Raising a 2-RDM bound without knowing the answer: 10 electrons in 8 orbitals of NiHF₂⁻

NiHF₂⁻, trigonal planar at the metal. We keep 10 electrons in 8 localized ROHF/def2-SVP orbitals of the triplet, and freeze the other 38. Filled in the mean field: 1 = d(Ni), 2 = d′(Ni), 3 = d′′(Ni), 4 = p(F4). Half filled: 5 = d′′′(Ni), 6 = d′′′′(Ni). Empty: 7 = outer hybrid(Ni), 8 = outer d(Ni). Outer orbitals lie beyond the valence shells.

H = Σ h_pq E_pq + ½ Σ (pq|rs)(E_pq E_rs − δ_qr E_ps), where E_pq = a_p†a_q + b_p†b_q, and a and b annihilate up and down electrons. Our bounds are for this finite model, defined by these rounded integrals, with h_pq = h_qp, (pq|rs) = (qp|rs) = (rs|pq) and all others zero. Repulsion integrals under 12 were replaced by their mean field. All energies are in millihartree.
h11 = −7653, h22 = −7635, h33 = −7529, h44 = −3694, h55 = −7647, h66 = −7554, h77 = −3853, h88 = −3869, h14 = −37, h15 = −25, h17 = 1468, h24 = −24, h26 = 26, h28 = 1503, h34 = 25, h36 = −36, h38 = 369, h45 = 308, h46 = 246, h47 = −28, h48 = −18, h57 = −254, h67 = −28, h68 = −184, h78 = 28
(11|11) = 1027, (11|22) = 936, (11|33) = 936, (11|44) = 316, (11|55) = 949, (11|66) = 968, (11|77) = 622, (11|88) = 601, (22|22) = 1023, (22|33) = 941, (22|44) = 313, (22|55) = 975, (22|66) = 931, (22|77) = 585, (22|88) = 644, (33|33) = 993, (33|44) = 307, (33|55) = 935, (33|66) = 927, (33|77) = 582, (33|88) = 606, (44|44) = 821, (44|55) = 320, (44|66) = 316, (44|77) = 285, (44|88) = 296, (55|55) = 1030, (55|66) = 933, (55|77) = 590, (55|88) = 618, (66|66) = 1006, (66|77) = 596, (66|88) = 600, (77|77) = 512, (77|88) = 456, (88|88) = 515
(12|12) = 45, (13|13) = 37, (15|15) = 40, (16|16) = 24, (17|17) = 119, (18|18) = 12, (23|23) = 33, (25|25) = 26, (26|26) = 42, (27|27) = 12, (28|28) = 124, (35|35) = 37, (36|36) = 36, (38|38) = 17, (56|56) = 43, (57|57) = 15, (68|68) = 13, (78|78) = 23
(11|17) = −236, (11|26) = −14, (11|28) = −213, (11|36) = 17, (11|38) = −50, (11|45) = −41, (11|46) = −35, (11|57) = 36, (11|68) = 27, (22|17) = −208, (22|28) = −237, (22|38) = −54, (22|45) = −43, (22|46) = −33, (22|57) = 39, (22|68) = 28, (33|15) = 12, (33|17) = −206, (33|26) = 12, (33|28) = −211, (33|38) = −56, (33|45) = −41, (33|46) = −33, (33|57) = 33, (33|68) = 21, (44|45) = 32, (44|46) = 27, (44|47) = 28, (44|48) = 18, (44|67) = 14, (44|78) = −17, (55|17) = −214, (55|26) = −21, (55|28) = −225, (55|38) = −50, (55|45) = −46, (55|46) = −34, (55|57) = 40, (55|68) = 31, (66|17) = −221, (66|28) = −213, (66|38) = −54, (66|45) = −40, (66|46) = −35, (66|57) = 38, (66|68) = 27, (77|17) = −70, (77|28) = −79, (77|38) = −16, (77|45) = −20, (77|46) = −19, (77|68) = 13, (88|17) = −84, (88|28) = −81, (88|38) = −22, (88|45) = −23, (88|46) = −17, (88|57) = 16, (88|68) = 14
(12|18) = −14, (12|27) = −14, (12|35) = 17, (12|78) = 17, (13|37) = −12, (13|56) = −16, (15|57) = −13, (17|28) = 95, (17|38) = 24, (17|45) = 12, (17|57) = −17, (26|68) = −14, (28|38) = 27, (28|45) = 13, (28|57) = −18

We want a good lower bound on the energy E of the lowest triplet, and will compare with a trial state only at the end. The variational 2-RDM (two-electron reduced density matrix) lower bound, or bootstrap, is a semidefinite program. Its unknowns are the one- and two-body moments (expectation values), and it minimizes ⟨H⟩ under conditions that the true state meets. The moments that it finds, the minimizer, need not be those of any state. They can be taken real, and averaged over spin rotations. For an open shell, averaging over rotations makes the program smaller but the bound weaker. We start with the sum rules ⟨N⟩ = 10, ⟨E_pq N⟩ = 10⟨E_pq⟩ and ⟨S²⟩ = 2, and with ⟨O†O⟩ ≥ 0 for every O that removes two electrons (the P condition), adds two (Q) or moves one (G). At each step we try further conditions, going on to larger ones, up to a limit, if none gains much. We shortlist them by their results, and from that list keep the cheapest that gains at least half as much as the best.

For orbital 1, say, α1 = a1†a1, β1 = b1†b1, α1′ = 1 − α1, n1 = E11, m1 = 2 − n1, q1 = n1 − 1, S1 is its spin, and z1, s1 and d1 project on zero, single and double occupation. Numbers are computed in floating point unless they are called proved. Proved bounds are rounded outwards. Unproved energies and gains can be off by 1 in their last digit, as we round them so that they add up. Working uses the printed numbers, an expectation value given without working uses the unrounded moments, and a 0 may be a small number rounded.

Step 1. P, Q and G give −36293.099. We show a few of the moments, rounded, in units of 10⁻⁵.
moment | meaning | minimizer
m1 | holes in d(Ni) | 1082
m2 | holes in d′(Ni) | 1058
m3 | holes in d′′(Ni) | 1027
m1n7 | holes in d(Ni) times electrons in outer hybrid(Ni) | 1401
m2n8 | holes in d′(Ni) times electrons in outer d(Ni) | 1364
m1q6 | holes in d(Ni) times excess electrons in d′′′′(Ni) | 820
S5·S6 | spin correlation of d′′′(Ni) and d′′′′(Ni) | 24630
S1·S7 | spin correlation of d(Ni) and outer hybrid(Ni) | −312
S2·S8 | spin correlation of d′(Ni) and outer d(Ni) | −299
E71E82 | electrons from d(Ni) to outer hybrid(Ni) and from d′(Ni) to outer d(Ni) | −12459
E71² | a pair from d(Ni) to outer hybrid(Ni) | −8808
E82² | a pair from d′(Ni) to outer d(Ni) | −8313

Erdahl's T1 condition is ⟨O†O + OO†⟩ ≥ 0 for any sum O of products of three annihilators. The three-body terms cancel. T2 is like T1, but for products of a creator followed by two annihilators. The negative eigenvalues of the whole T1 matrix, over spin orbitals, add up to −5504 in those units, with most weight on products of the orbitals 478 (16%), 238 (8%), 157 (6%) and 257 (6%). Those of T2 add up to −27877, led by 1†47 (3%), 2†47 (3%), 1†48 (3%) and 8†28 (3%).

To find the numbered tests, we scan thousands of simple inequalities at the minimizer, and pick a few that it breaks, favouring short ones with a large estimated gain.

(1) The spin of d′(Ni) can couple to outer d(Ni) only while that holds one electron, and S2·S8 is −¾ in a singlet and ¼ in a triplet. So S2·S8 ≥ −¾ s8.
⟨¾ s8 + S2·S8⟩ = ¾(339) + (−299) ≈ −45, which is impossible.

(2) W = 2 S2·S8 + S3·S8 vanishes unless outer d(Ni) has an unpaired electron. If only orbital 2 has one too, W ≥ −3/2, and if only 3 has, W ≥ −¾. If both have, W is ¾ in the quartet and −¾ ± ½√3 in the doublets. So, rounding down, W ≥ −(13/8) s8.
⟨(13/8) s8 + 2 S2·S8 + S3·S8⟩ = (13/8)(339) + 2(−299) + (−132) ≈ −179, which is impossible.

(3) X = α7 + β8 − α4′ − β4′ takes integer values, so X(X − 1) ≥ 0.
⟨½X(X − 1)⟩ = ⟨α4′ + β4′ + α4′β4′ − α4′α7 − β4′α7 − α4′β8 − β4′β8 + α7β8⟩ = 161 + 161 + 1 − 136 − 130 − 126 − 125 + 133 = −61, which is impossible.

T2′ extends T2 by letting each of its two squares add its own single annihilators, on any of the same orbitals, to O. Braces limit O to some orbitals. Three sets in braces give the orbitals for each of O's three factors. Doublet or quartet limits O to that spin. We can ask that a few orbitals have a positive reduced density matrix, with only the electron numbers and spins that the other orbitals can complete. Its higher moments are new unknowns, shared with any other condition on those orbitals.
A condition's cost is its number of Lagrange multipliers: one for an equation or inequality, and r(r + 1)/2 for each spin block with r rows, which makes 6304 for P, Q and G. Its least eigenvalue is that of its matrix at the current minimizer, in the moments' units, with a row for each distinct product of operators. Its gain is the rise in the bound when we add it and solve again. A density matrix has a row for each allowed state. Higher moments are chosen to make the least eigenvalue as large as possible, even where kept conditions share them.
To search for good orbitals for a type of condition, we estimate the gains of many choices, solve with up to three of the most promising, and list the best. Other candidates may just take the orbitals of a numbered test. In all we solve with 13 conditions, and list 9.
condition | cost | least eigenvalue | gain
(2) alone | 1 | – | 0.057
(3) alone | 1 | – | 0.042
density matrix of {2,8} | 15 | −7.5 | 0.032
(1) for every choice of orbitals | 56 | – | 0.026
T2′ on {5,7}†{7}{1,5,7} | 146 | −60 | 0.197
quartet T1 on {1,2,4,5,7,8} | 210 | −86 | 0.203
T1 on {1,2,7,8} | 220 | −80 | 0.186
quartet T2 on {2,3,6,8} | 300 | −113 | 0.477
(2) for every choice of orbitals | 336 | – | 0.088
We keep quartet T2 on {2,3,6,8}, and the bound rises to −36292.622.

Step 2. The unit is now 10⁻⁴. From here on we mostly pick moments that have changed a lot, or that a test below depends on.
moment | meaning | last minimizer | minimizer
d7 | outer hybrid(Ni) doubly occupied | 26 | 27
z1 | d(Ni) empty | 23 | 20
S3·S4 | spin correlation of d′′(Ni) and p(F4) | 4 | −5
S3·S8 | spin correlation of d′′(Ni) and outer d(Ni) | −13 | −5
E82E83 | electrons from d′(Ni) to outer d(Ni) and from d′′(Ni) to outer d(Ni) | −143 | −185

The negative eigenvalues of T1 add up to −489, led by 478 (17%), 257 (7%), 157 (7%) and 238 (6%). Those of T2 add up to −2396, led by 2†47 (4%), 1†47 (4%), 2†48 (3%) and 1†48 (3%).

(4) X = α1′ + β1′ − α7 takes integer values, so X(X − 1) ≥ 0.
⟨½X(X − 1)⟩ = ⟨α7 + α1′β1′ − α1′α7 − β1′α7⟩ = 45 + 20 − 45 − 24 = −4, which is impossible.

(5) The spin of outer hybrid(Ni) can't pair fully with d(Ni) and d′′′(Ni) at once. They have spin j ≤ 1, and its product with a spin ½ is at least −(j + 1)/2. So S7·(S1 + S5) ≥ −s7.
⟨s7 + S1·S7 + S5·S7⟩ = 36 + (−31) + (−14) = −9, which is impossible.

We solve with 11 conditions, and list 7.
condition | cost | least eigenvalue | gain
(5) alone | 1 | – | 0.015
(4) alone | 1 | – | 0.013
quartet T1 on {1,2,4,5,7,8} | 210 | −7.1 | 0.181
quartet T2 on {1,4,5,7} | 300 | −11 | 0.432
density matrices of {1,4,7}, {1,5,7}, {1,7,8} and {2,6,8} | 416 | −0.98 | 1.027
T1 on {1,2,4,5,7} | 875 | −12 | 0.353
T2′ on {3,4,5,7}†{1,7}{1,5,7} | 981 | −8.4 | 0.294
We keep the density matrices of {1,4,7}, {1,5,7}, {1,7,8} and {2,6,8}, and the bound rises to −36291.595.

Step 3.
moment | meaning | last minimizer | minimizer
m1 | holes in d(Ni) | 112 | 94
S1·S5 | spin correlation of d(Ni) and d′′′(Ni) | 11 | 2
S5·S7 | spin correlation of d′′′(Ni) and outer hybrid(Ni) | −14 | −3
E54 | an electron from p(F4) to d′′′(Ni) | −182 | −261
E71E83 | electrons from d(Ni) to outer hybrid(Ni) and from d′′(Ni) to outer d(Ni) | −431 | −448

The negative eigenvalues of T1 add up to −388, led by 478 (16%), 238 (6%), 137 (6%) and 237 (6%). Those of T2 add up to −2179, led by 2†48 (3%), 2†47 (2%), 1†48 (2%) and 1†47 (2%).

We solve with 24 conditions, and list 12. From a long list like this one we also drop some at random, but never the best of all.
condition | cost | least eigenvalue | gain
T1 on {2,3,4,8} | 220 | −7.4 | 0.135
quartet T2 on {1,4,5,7} | 300 | −3.5 | 0.049
density matrices of {1,3,7}, {2,3,8} and {2,4,8} | 312 | −0.71 | 0.304
quartet T1 on {1,2,3,4,5,7,8} | 630 | −7.4 | 0.192
density matrix of {2,3,4,8} | 879 | −0.22 | 0.376
T2′ on {2,3,8}†{4,5}{1,4,7} | 1248 | −6.8 | 0.091
quartet T2 on {2,3,4,5,8} | 1275 | −9.1 | 0.087
T2 on {1,2,3,4,8}†{7,8}{1,2,4} | 2295 | −7.2 | 0.010
T1 on {1,2,3,4,5,8} | 2695 | −11 | 0.402
quartet T2 on {2,3,4,5,6,8} | 4095 | −10 | 0.144
T1 on {1,2,3,4,5,7,8} | 6958 | −12 | 0.723
T2′ on {2,3,4,8}†{4,7,8}{1,2,3,7,8} | 7962 | −8.3 | 0.109
The last addition has cut the gain of quartet T2 on {1,4,5,7} from 0.432 to 0.049. We keep the density matrix of {2,3,4,8}, and the bound rises to −36291.219.

Step 4.
moment | meaning | last minimizer | minimizer
q5n8 | excess electrons in d′′′(Ni) times electrons in outer d(Ni) | 56 | 41
q6n8 | excess electrons in d′′′′(Ni) times electrons in outer d(Ni) | 49 | 34
S3·S8 | spin correlation of d′′(Ni) and outer d(Ni) | −5 | −9
E54 | an electron from p(F4) to d′′′(Ni) | −261 | −334
E71 | an electron from d(Ni) to outer hybrid(Ni) | 147 | 150

The negative eigenvalues of T1 add up to −331, led by 478 (14%), 137 (8%), 258 (7%) and 237 (6%). Those of T2 add up to −1797, led by 1†47 (3%), 2†48 (2%), 2†47 (2%) and 7†17 (2%).

We solve with 6 conditions, and list 4.
condition | cost | least eigenvalue | gain
quartet T1 | 1596 | −6.7 | 0.196
T1 on {1,2,4,5,7,8} | 2695 | −7.2 | 0.268
quartet T2 on {1,2,3,4,5,7} | 4095 | −6.4 | 0.142
T1 on {1,2,3,4,5,7,8} | 6958 | −10 | 0.529
We keep T1 on {1,2,4,5,7,8}, and the bound rises to −36290.951.

Step 5.
moment | meaning | last minimizer | minimizer
q5 | excess electrons in d′′′(Ni) | 96 | 83
s5 | d′′′(Ni) singly occupied | 9902 | 9915
q6n7 | excess electrons in d′′′′(Ni) times electrons in outer hybrid(Ni) | 59 | 50
S1·S3 | spin correlation of d(Ni) and d′′(Ni) | 13 | 15
E82E83 | electrons from d′(Ni) to outer d(Ni) and from d′′(Ni) to outer d(Ni) | −173 | −187

The negative eigenvalues of T1 add up to −283, led by 137 (10%), 478 (8%), 258 (7%) and 237 (7%). Those of T2 add up to −1578, led by 7†17 (2%), 3†18 (2%), 1†23 (2%) and 1†17 (2%).

(6) X = β6 + α7 − α1′ takes integer values, so X(X − 1) ≥ 0.
⟨½X(X − 1)⟩ = ⟨α1′ − α1′β6 − α1′α7 + β6α7⟩ = 46 − 41 − 41 + 33 = −3, which is impossible.

(7) This tests the spins and occupations of d(Ni), d′′(Ni) and outer hybrid(Ni) with the T2′ operators u = b1†a1b3, v = b7†b3a7, w = α1′a3 and x = β1′a3, writing (u,v) for ⟨u†v + vu†⟩.
(u,u) = ⟨α1β1′β3 + α1′β1β3′⟩ = ⟨β1′ − α1′β1′ + α1′β3′ − β1′β3′⟩ = 46 − 19 + 12 − 22 = 17
(v,v) = ⟨β3α7β7′ + β3′α7′β7⟩ = ⟨α7 − β3′α7 + β3′β7 − α7β7⟩ = 42 − 15 + 18 − 19 = 26
(w,w) = ⟨α1′α3 + α1′α3′⟩ = ⟨α1′⟩ = 46
(x,x) = ⟨β1′α3 + β1′α3′⟩ = ⟨β1′⟩ = 46
(u,v) = ⟨a1†b7†b1a7⟩ = 22
(u,w) = ⟨−a1†b3†b1a3⟩ = 10
(u,x) = ⟨a1†b3†b1a3⟩ = −10
(v,w) = 0
(v,x) = 0
(w,x) = ⟨α1′β1′⟩ = 19
For O = 4u − 3v − w + x, (O,O) = 16(17) + 9(26) + 46 + 46 − 24(22) − 8(10) + 8(−10) + 6(0) − 6(0) − 2(19) = −128, which is impossible.

We solve with 11 conditions, and list 10.
condition | cost | least eigenvalue | gain
(6) alone | 1 | – | 0.005
(7) with any coefficients | 10 | −4.6 | 0.008
density matrix of {1,6,7} | 104 | −0.52 | 0.054
quartet T1 | 1596 | −5.2 | 0.181
T2′ on {2,3,5,6}†{7,8}{1,2,3,6} | 3609 | −14 | 0.090
T1 on {1,2,3,4,5,7,8} | 6958 | −11 | 0.261
quartet T2 on {1,2,3,4,5,6,8} | 10878 | −4.0 | 0.111
all of T1 | 15792 | −16 | 0.575
T2′ on {1,2,5,6,7,8} | 30201 | −20 | 0.527
T2′ on {1,2,3,5,6,7,8}†{1,2,6,8}{1,2,3,7,8} | 31647 | −24 | 0.477
We keep all of T1, and the bound rises to −36290.376.

Step 6.
moment | meaning | last minimizer | minimizer
m3 | holes in d′′(Ni) | 111 | 70
q5 | excess electrons in d′′′(Ni) | 83 | 59
s5 | d′′′(Ni) singly occupied | 9915 | 9940
E82E17 | electrons from d′(Ni) to outer d(Ni) and from outer hybrid(Ni) to d(Ni) | 111 | 107
E83E17 | electrons from d′′(Ni) to outer d(Ni) and from outer hybrid(Ni) to d(Ni) | 25 | 22

The whole T1 matrix has hardly any negative part. The negative eigenvalues of T2 add up to −574, led by 7†17 (4%), 8†28 (3%), 3†12 (3%) and 1†17 (3%).

condition | cost | least eigenvalue | gain
quartet T1 | 1596 | 0 | 0.000
density matrices of {2,3,6,8} and {2,5,6,8} | 1758 | −0.15 | 0.161
T2′ on {2,3,4,7,8}†{2,3,8}{1,2,3,4,5,8} | 13005 | −16 | 0.305
We keep the density matrices of {2,3,6,8} and {2,5,6,8}, and the bound rises to −36290.215.

We stop here, as the program now has too many unknowns.

How much is still missing? The bound has risen by 2.884, while the sum of T2's negative eigenvalues, in units of 10⁻⁴, has gone from −2788 to −461. But that sum can't see what T2 itself misses, so a small one doesn't mean a small gap. To know, we need an upper bound.
A configuration lists the number of electrons in each orbital. The upper bound comes from a trial state, here the lowest triplet eigenvector, at −36289.198. Its main configurations, with their weights rounded down, are 22221100 98.8%, 11221111 0.34%, 22121200 0.20%, 02221120 0.15%, 20221102 0.14%, 22212100 0.03%. So the gap was 3.901 and is now 1.017, with 74% of it closed.

These six additions cost 21840. Leaving out each addition in turn would lose 0.000, 0.129, 0.010, 0.000, 0.466 and 0.161. So T1 on {1,2,4,5,7,8}, for one, could now be dropped. For comparison, P, Q and G would leave 1.408 with all of T1 at a cost of 15792, or 0.144 with all of T2′ at a cost of 164856.

For the member of the multiplet with Sz = S, which S₊ annihilates, instead of the average over rotations, P, Q and G alone would cost 18200 and leave an energy gap of 1.556.

For the conditions that we kept, the Lagrange multipliers write H as a constant plus terms with nonnegative expectation values (a sum-of-squares certificate, too long to print). Rounding them and the trial state, checking in exact arithmetic and rounding the result outwards proves −36290.216 ≤ E ≤ −36289.198.
Evaluating the certificate in the trial state shows where the remaining gap is, rounded so as to add up: 0.066 in P, 0.126 in Q, 0.342 in G, 0.044 in the density matrices of {1,4,7}, {1,5,7}, {1,7,8} and {2,6,8}, 0.013 in the density matrix of {2,3,4,8}, 0.335 in all of T1 and 0.091 in the density matrices of {2,3,6,8} and {2,5,6,8}. The other conditions have under 0.001 each.